Two-mode Rabi model with a cross-Kerr term: which of two sectors lies lower

A doublet (σz = ±1, σ₊ = σ₋† = |↑⟩⟨↓|) couples to untruncated oscillators a and b. In units of a's quantum,
H = a†a + b†b + 0.25σz + 0.1a†a b†b + 0.25(ab + a†b†)(σ₊ + σ₋).
E₁ is the lowest energy among the states that H connects to |0,0,↑⟩ (no quanta in a, none in b), and E₂ the same for |0,1,↓⟩. Enclose E₂ − E₁.

Bounds are rounded outwards (lower ones down, upper ones up), and pivots are rounded down. Gaps come from the printed numbers.

First sector. abσ₋ annihilates |0,0,↑⟩, and a†b†σ₋ and a†b†σ₊ alternately generate |0,0,↑⟩, |1,1,↓⟩, |2,2,↑⟩, |3,3,↓⟩, |4,4,↑⟩, …. In this chain d(n) = ⟨n|H|n⟩ and β(n) = ⟨n−1|H|n⟩², counting sites from 0.
|2j,2j,↑⟩: d(2j) = 2j + 2j + 0.25 + 0.1(2j)² = 0.4j² + 4j + 0.25, β(2j) = 0.0625(2j)².
|2j+1,2j+1,↓⟩: d(2j+1) = (2j+1) + (2j+1) − 0.25 + 0.1(2j+1)² = 0.4j² + 4.4j + 1.85, β(2j+1) = 0.0625(2j+1)².
Thus d = 0.25, 1.85, 4.65, 6.65, 9.85, 12.25, 15.85, 18.65, … and β = 0, 0.0625, 0.25, 0.5625, 1, 1.5625, 2.25, 3.0625, ….

Second sector. abσ₊ annihilates |0,1,↓⟩, and a†b†σ₊ and a†b†σ₋ alternately generate |0,1,↓⟩, |1,2,↑⟩, |2,3,↓⟩, |3,4,↑⟩, |4,5,↓⟩, ….
|2j,2j+1,↓⟩: d(2j) = 2j + (2j+1) − 0.25 + 0.1(2j)(2j+1) = 0.4j² + 4.2j + 0.75, β(2j) = 0.0625(2j+1)(2j).
|2j+1,2j+2,↑⟩: d(2j+1) = (2j+1) + (2j+2) + 0.25 + 0.1(2j+1)(2j+2) = 0.4j² + 4.6j + 3.45, β(2j+1) = 0.0625(2j+2)(2j+1).
Thus d = 0.75, 3.45, 5.35, 8.45, 10.75, 14.25, 16.95, 20.85, … and β = 0, 0.125, 0.375, 0.75, 1.25, 1.875, 2.625, 3.5, ….

In the first sector, ψ = (20, −3) has Σψ² = 409 and Σdψ² = 100 + 16.65 = 116.65, and the links subtract 2(60√0.0625) ≥ 30, so ⟨H⟩ ≤ (116.65 − 30)/409 ≤ 0.212. For any weight q > 0, a link can lower the energy by at most qψ(n)² + (β/q)ψ(n−1)², by a completed square. So H ≥ diag R, with R(n) = d(n) − q(n) − β(n+1)/q(n+1) and q(0) = 0. In the second sector, q(2j) = 1.25(2j+1) and q(2j+1) = 1.25(2j+2) give, for n ≥ 1,
R(2j) = 0.4j² + 4.2j + 0.75 − 1.25(2j+1) − 0.05(2j+1) = 0.4j² + 1.6j − 0.55,
R(2j+1) = 0.4j² + 4.6j + 3.45 − 1.25(2j+2) − 0.05(2j+2) = 0.4j² + 2j + 0.85.
Beyond site 3, R(n) ≥ R(4) = 4.25 ≥ x = 0.702, so there the pivots of H − x, eliminated inwards by p(n) = d(n) − x − β(n+1)/p(n+1), are at least q(n). From q(4) = 6.25, rounding down:
p(3): 7.748 − 1.25/6.25 → 7.548
p(2): 4.648 − 0.75/7.548 → 4.548
p(1): 2.748 − 0.375/4.548 → 2.665
p(0): 0.048 − 0.125/2.665 → 0.001
All are positive, so E₂ ≥ 0.702 > 0.212 ≥ E₁.

Conversely, for E₂, ψ = (50, −7, 1) has Σψ² = 2550 and Σdψ² = 1875 + 169.05 + 5.35 = 2049.4, and the links subtract 2(350√0.125 + 7√0.375) ≥ 256, so ⟨H⟩ ≤ (2049.4 − 256)/2550 ≤ 0.704. For E₁, q(2j) = 2(2j) and q(2j+1) = 2(2j+1) give
R(2j) = 0.4j² + 4j + 0.25 − 2(2j) − 0.03125(2j+1) = 0.4j² − 0.0625j + 0.21875,
R(2j+1) = 0.4j² + 4.4j + 1.85 − 2(2j+1) − 0.03125(2j+2) = 0.4j² + 0.3375j − 0.2125.
Beyond site 3, R(n) ≥ R(4) = 1.69375 ≥ x = 0.209, and from q(4) = 8:
p(3): 6.441 − 1/8 → 6.316
p(2): 4.441 − 0.5625/6.316 → 4.351
p(1): 1.641 − 0.25/4.351 → 1.583
p(0): 0.041 − 0.0625/1.583 → 0.001
Hence 0.49 ≤ E₂ − E₁ ≤ 0.704 − 0.209 = 0.495.

With more digits, and the two gaps' sum relative to the splitting of about 0.493:
last site kept | E₁ | E₂ | both gaps/splitting | decided | time
1 | [0.2103, 0.2119] | [0.7027, 0.7045] | 0.0069 | yes | 5 ms
2 | [0.210492, 0.210523] | [0.703069, 0.703117] | 1.6e-4 | yes | 5 ms
3 | [0.21049405, 0.21049461] | [0.70308603, 0.70308684] | 2.8e-6 | yes | 7 ms
So 0.4925914 ≤ E₂ − E₁ ≤ 0.4925928 from the last row, against 0.5 without the coupling. The last row's upper states have ⟨a†a⟩ ≈ 0.0250, ⟨b†b⟩ ≈ 0.0250 and ⟨σz⟩ ≈ 0.951, against ⟨a†a⟩ ≈ 0.0179, ⟨b†b⟩ ≈ 1.02 and ⟨σz⟩ ≈ −0.965 (uncertified).

With the couplings scaled by λ:
λ | E₂ − E₁
0.25 | [0.499, 0.500]
0.5 | [0.498, 0.499]
0.75 | [0.495, 0.496]
1 | [0.492, 0.493]
1.25 | [0.488, 0.489]
1.5 | [0.482, 0.483]
2 | [0.468, 0.469]